A one-dimensional cluster A₄B₂ with contact forces

The real line holds four bosons A of mass 3 and two bosons B of mass 2. H = Σpᵢ²/2mᵢ + Σgᵢⱼδ(xᵢ − xⱼ) over 15 pairs (ħ = 1), where g(AA) = 1, g(AB) = −4 and g(BB) = 1. Is A₄B₂ stable, and where is the bottom E of its spectrum?

Decimal bounds, including those on the margin of stability, are rounded outwards (lower ones down, upper ones up). Percentages come from the printed bounds.

A pair of reduced mass μ has the cusp exp(−κ|x|), with κ = −μg: κ(AA) = −1 × 3/2 = −3/2, κ(AB) = 4 × 6/5 = 24/5 and κ(BB) = −1 × 1 = −1. So AB is bound at −½ × 24/5 × 4 = −48/5.

Hall–Post: the internal kinetic energy is the sum of the pairs' relative ones with weights (mᵢ + mⱼ)/16, and each weight divides that pair's energy. Dropping the AA and BB repulsion leaves E ≥ −8 × (48/5)/(5/16) = −6144/25 = −245.7600.

Barta: E is at least the least Hψ/ψ of any positive ψ. The product ψ of the 15 cusps cancels every δ, and decays in each gap at the rate a = Σκ of the pairs spanning it. With vᵢ = −∂ᵢ ln ψ/mᵢ, the nine orderings up to reflection have
ordering | a | v | Hψ/ψ = −Σ½mv² | probability
AAAABB | 51/10, 66/5, 243/10, 192/5, 91/5 | −17/10, −27/10, −37/10, −47/10, 101/10, 91/10 | −6344/25 | 0.0153
AAABAB | 51/10, 66/5, 243/10, 137/10, 91/5 | −17/10, −27/10, −37/10, 53/10, −3/2, 91/10 | −3752/25 | 0.0429
AAABBA | 51/10, 66/5, 243/10, 137/10, 51/10 | −17/10, −27/10, −37/10, 53/10, 43/10, 17/10 | −2168/25 | 0.1530
AABAAB | 51/10, 66/5, 61/5, 137/10, 91/5 | −17/10, −27/10, 1/2, −1/2, −3/2, 91/10 | −2552/25 | 0.0854
AABABA | 51/10, 66/5, 61/5, 137/10, 51/10 | −17/10, −27/10, 1/2, −1/2, 43/10, 17/10 | −968/25 | 0.3047
AABBAA | 51/10, 66/5, 61/5, 66/5, 51/10 | −17/10, −27/10, 1/2, −1/2, 27/10, 17/10 | −776/25 | 0.1581
ABAAAB | 51/10, 137/10, 61/5, 137/10, 91/5 | −17/10, −43/10, 1/2, −1/2, −3/2, 91/10 | −2744/25 | 0.0823
ABAABA | 51/10, 137/10, 61/5, 137/10, 51/10 | −17/10, −43/10, 1/2, −1/2, 43/10, 17/10 | −232/5 | 0.1468
BAAAAB | 91/5, 137/10, 61/5, 137/10, 91/5 | −91/10, 3/2, 1/2, −1/2, −3/2, 91/10 | −4328/25 | 0.0115
The least value, in AAAABB, proves E ≥ −6344/25 = −253.7600. The probabilities go as 1/Πa, halved for AABBAA, ABAABA and BAAAAB with no separate mirror image, and averaging with their unrounded values gives E ≤ −66.8436.

The v need not be a gradient. Squaring ∂ᵢ + mᵢvᵢ proves E ≥ −max Σ½mv² whenever the separation speeds of two neighbours, before and after their exchange, add up to at least −2g: −2 for AA, 8 for AB and −2 for BB. The optimum rounds to this, with v reversed and negated in mirror images.
ordering | v | Σ½mv²
AAAABB | −0.31, −1.31, −2.31, −3.31, 5.94, 4.94 | 86.8438
AAABAB | −1.47, −2.47, −3.47, 2.41, 1.16, 6.97 | 86.86145
AAABBA | −1.81, −2.81, −3.81, 3.38, 2.38, 4.57 | 86.9486
AABAAB | −2.61, −3.61, −0.7, 1.42, 0.42, 7.3 | 86.8355
AABABA | −3.12, −4.12, −0.44, 0.37, 3.61, 4.73 | 87.0536
AABBAA | −3.26, −4.26, 0.5, −0.5, 4.26, 3.26 | 86.8256
ABAAAB | −3.78, −3.58, 1.51, 0.51, −0.49, 6.97 | 87.00035
ABAABA | −4.36, −3.82, 0.5, −0.5, 3.82, 4.36 | 86.9636
BAAAAB | −6.3, 1.5, 0.5, −0.5, −1.5, 6.3 | 86.88
In AABABA, for instance, AA has 2 × (−1) = −2, AB has 3.68 + 4.32 = 8 with ABAABA, BA has 0.81 + 7.19 = 8 with AAABBA, AB has 3.24 + 4.76 = 8 with AABBAA and BA has 1.12 + 6.88 = 8 with AABAAB. Hence E ≥ −87.0536.

For an upper bound, let the rate in a gap depend freely on the two groups that it separates: a = 9.2 for A–A₃B₂, 15.1 for B–A₄B, 17.7 for A₂–A₂B₂, 16.5 for AB–A₃B, 30.9 for B₂–A₄, 25 for A₃–AB₂ and 17 for A₂B–A₂B.
ordering | probability, rounded to sum to 1 | v | Σ½mv² | contacts Σga
AAAABB | 0.0463 | −46/15, −17/6, −73/30, −59/30, 7.9, 7.55 | 160.2 | 9.2 + 17.7 + 25 − 123.6 + 15.1 = −56.6
AAABAB | 0.0867 | −46/15, −17/6, −73/30, 4.25, 7/15, 7.55 | 110.4 | 9.2 + 17.7 − 100 − 66 − 60.4 = −199.5
AAABBA | 0.1423 | −46/15, −17/6, −73/30, 4.25, 3.65, 46/15 | 80.52 | 9.2 + 17.7 − 100 + 16.5 − 36.8 = −93.4
AABAAB | 0.1275 | −46/15, −17/6, 0.35, 1/6, 7/15, 7.55 | 83.64 | 9.2 − 70.8 − 68 + 16.5 − 60.4 = −173.5
AABABA | 0.2092 | −46/15, −17/6, 0.35, 1/6, 3.65, 46/15 | 53.74 | 9.2 − 70.8 − 68 − 66 − 36.8 = −232.4
AABBAA | 0.0975 | −46/15, −17/6, 0.35, −0.35, 17/6, 46/15 | 52.54 | 9.2 − 70.8 + 17 − 70.8 + 9.2 = −106.2
ABAAAB | 0.1367 | −46/15, −3.65, −1/6, 1/6, 7/15, 7.55 | 84.84 | −36.8 − 66 + 17 + 16.5 − 60.4 = −129.7
ABAABA | 0.1122 | −46/15, −3.65, −1/6, 1/6, 3.65, 46/15 | 54.94 | −36.8 − 66 + 17 − 66 − 36.8 = −188.6
BAAAAB | 0.0416 | −7.55, −7/15, −1/6, 1/6, 7/15, 7.55 | 114.7 | −60.4 + 16.5 + 17 + 16.5 − 60.4 = −70.8
The unrounded entries give E ≤ −78.1197, and sums of 3, 8 and 24 such functions, which lack in–out correlation between identical particles, give −78.4460, −79.1521 and −79.5000 (1.2 s).

Against E ≤ −79.5000, relative gaps are 209% for Hall–Post, 219% for Barta and 9.3% for the unrounded v, whose bound is −86.9216 (30 ms). Dropping the AA repulsion lowers that to −111.221. Dropping the BB repulsion lowers that to −92.127. Uncertified, the optimum's multipliers (and the trial state) give probability 0.146 (0.200) to AABABA, 0.130 (0.143) to AAABBA and 0.143 (0.139) to ABAAAB, the trial state's three likeliest orderings, while ⟨δ⟩ is 3.19 (3.92) for AA, 6.18 (5.83) for AB and 4.90 (4.72) for BB.

The same bound on the fragments gives thresholds of at least −64.3689 for A + A₃B₂, at least −40.8201 for A₂ + A₂B₂, at least −38.5034 for A₂B + A₂B, at least −37.7267 for AB + A₃B, at least −35.8657 for B + A₄B, at least −17.9132 for A₃ + AB₂ and 0 for B₂ + A₄. So A₄B₂ is stable, by at least 15.1311, or about 19% of |E|.